A particle in a wavy disc with the harmonics 1 and 4

A hard wall follows (0.6ρ cos t, ρ sin t), with ρ = 1 + 0.4 cos t + 0.1 cos 4t. Bound the lowest eigenvalue λ of the continuum −∇² inside.

Bounds, including those on the sums u and v, are rounded outwards (lower ones down, upper ones up). Percentages come from the printed bounds.

The area is 0.651π, so Faber–Krahn gives λ ≥ 8.883. In polar coordinates, these two sums solve −∇²ψ = k²ψ exactly, for k = 3.05 and 3.34:

u = J₀(3.05r) + J₁(3.05r) cos θ − 0.52 J₂(3.05r) cos 2θ − 0.22 J₃(3.05r) cos 3θ + 0.8 J₄(3.05r) cos 4θ
v = J₀(3.34r) + 1.5 J₁(3.34r) cos θ − 0.53 J₂(3.34r) cos 2θ − 0.23 J₃(3.34r) cos 3θ + 0.61 J₄(3.34r) cos 4θ

Along the part of the wall that symmetry doesn't repeat, with each term rounded to three decimals and left out if that gives zero:

t | r, θ | u on the wall | v on the wall
0° | 0.900, 0.0° | −0.162 + 0.428 − 0.246 − 0.058 + 0.080 = 0.042 | −0.262 + 0.505 − 0.258 − 0.071 + 0.081 = −0.005
15° | 0.912, 24.1° | −0.177 + 0.380 − 0.165 − 0.018 − 0.009 = 0.011 | −0.275 + 0.441 − 0.172 − 0.022 − 0.009 = −0.037
30° | 0.935, 43.9° | −0.206 + 0.283 − 0.010 + 0.041 − 0.090 = 0.018 | −0.299 + 0.316 − 0.010 + 0.051 − 0.090 = −0.032
45° | 0.975, 59.0° | −0.251 + 0.179 + 0.119 + 0.067 − 0.057 = 0.057 | −0.335 + 0.184 + 0.120 + 0.081 − 0.057 = −0.007
60° | 1.054, 70.9° | −0.324 + 0.084 + 0.197 + 0.064 + 0.030 = 0.051 | −0.383 + 0.063 + 0.190 + 0.075 + 0.030 = −0.025
75° | 1.129, 80.9° | −0.371 + 0.026 + 0.230 + 0.038 + 0.126 = 0.049 | −0.402 + 0.006 + 0.209 + 0.044 + 0.121 = −0.022
90° | 1.100, 90.0° | −0.356 + 0.246 + 0.146 = 0.036 | −0.398 + 0.229 + 0.141 = −0.028
105° | 0.926, 99.1° | −0.195 − 0.064 + 0.237 − 0.028 + 0.070 = 0.020 | −0.290 − 0.072 + 0.245 − 0.034 + 0.071 = −0.080
120° | 0.687, 109.1° | 0.169 − 0.186 + 0.153 − 0.027 + 0.008 = 0.117 | 0.058 − 0.265 + 0.172 − 0.035 + 0.008 = −0.062
135° | 0.509, 121.0° | 0.483 − 0.291 + 0.060 − 0.015 − 0.006 = 0.231 | 0.398 − 0.446 + 0.070 − 0.020 − 0.006 = −0.004
150° | 0.435, 136.1° | 0.606 − 0.380 − 0.004 − 0.006 − 0.006 = 0.210 | 0.537 − 0.596 − 0.004 − 0.009 − 0.006 = −0.078
165° | 0.421, 155.9° | 0.628 − 0.474 − 0.062 + 0.003 − 0.001 = 0.094 | 0.563 − 0.744 − 0.074 + 0.004 − 0.001 = −0.252
180° | 0.420, 180.0° | 0.630 − 0.518 − 0.093 + 0.009 + 0.005 = 0.033 | 0.565 − 0.814 − 0.110 + 0.012 + 0.006 = −0.341

A fine grid with a bound on the second derivative proves u ≥ 0.0035 and v ≤ −0.0030 on the whole wall. As v(0) = 1, a nodal domain of v lies inside, so λ ≤ 3.34² = 11.1556. If u were negative somewhere inside, that nodal domain would have the level 3.05², and so by Faber–Krahn an area of at least 0.6216π. For r ≤ 0.2, |Jₘ(x)| ≤ (x/2)ᵐ/m! gives u ≥ J₀(0.61) − 0.331 > 0. The remaining area 0.611π is too small. So u is positive, and by Barta λ ≥ 3.05² = 9.3025. Linear programs for the coefficients, which must leave a margin for the gaps in the grid, give:

highest order | lower | upper | gap/upper | time
0 | 4.48 | none found | – | 0.2 s
1 | 4.7 | 12.7 | 63% | 0.4 s
2 | 8.7 | 11.4 | 24% | 0.4 s
4 | 9.5 | 11.1 | 14% | 0.6 s
7 | 10.05 | 10.76 | 6.6% | 0.8 s
11 | 10.22 | 10.53 | 2.9% | 1.2 s
17 | 10.24 | 10.52 | 2.7% | 1.7 s

The best lower bound, 10.24, beats Faber–Krahn by 15%.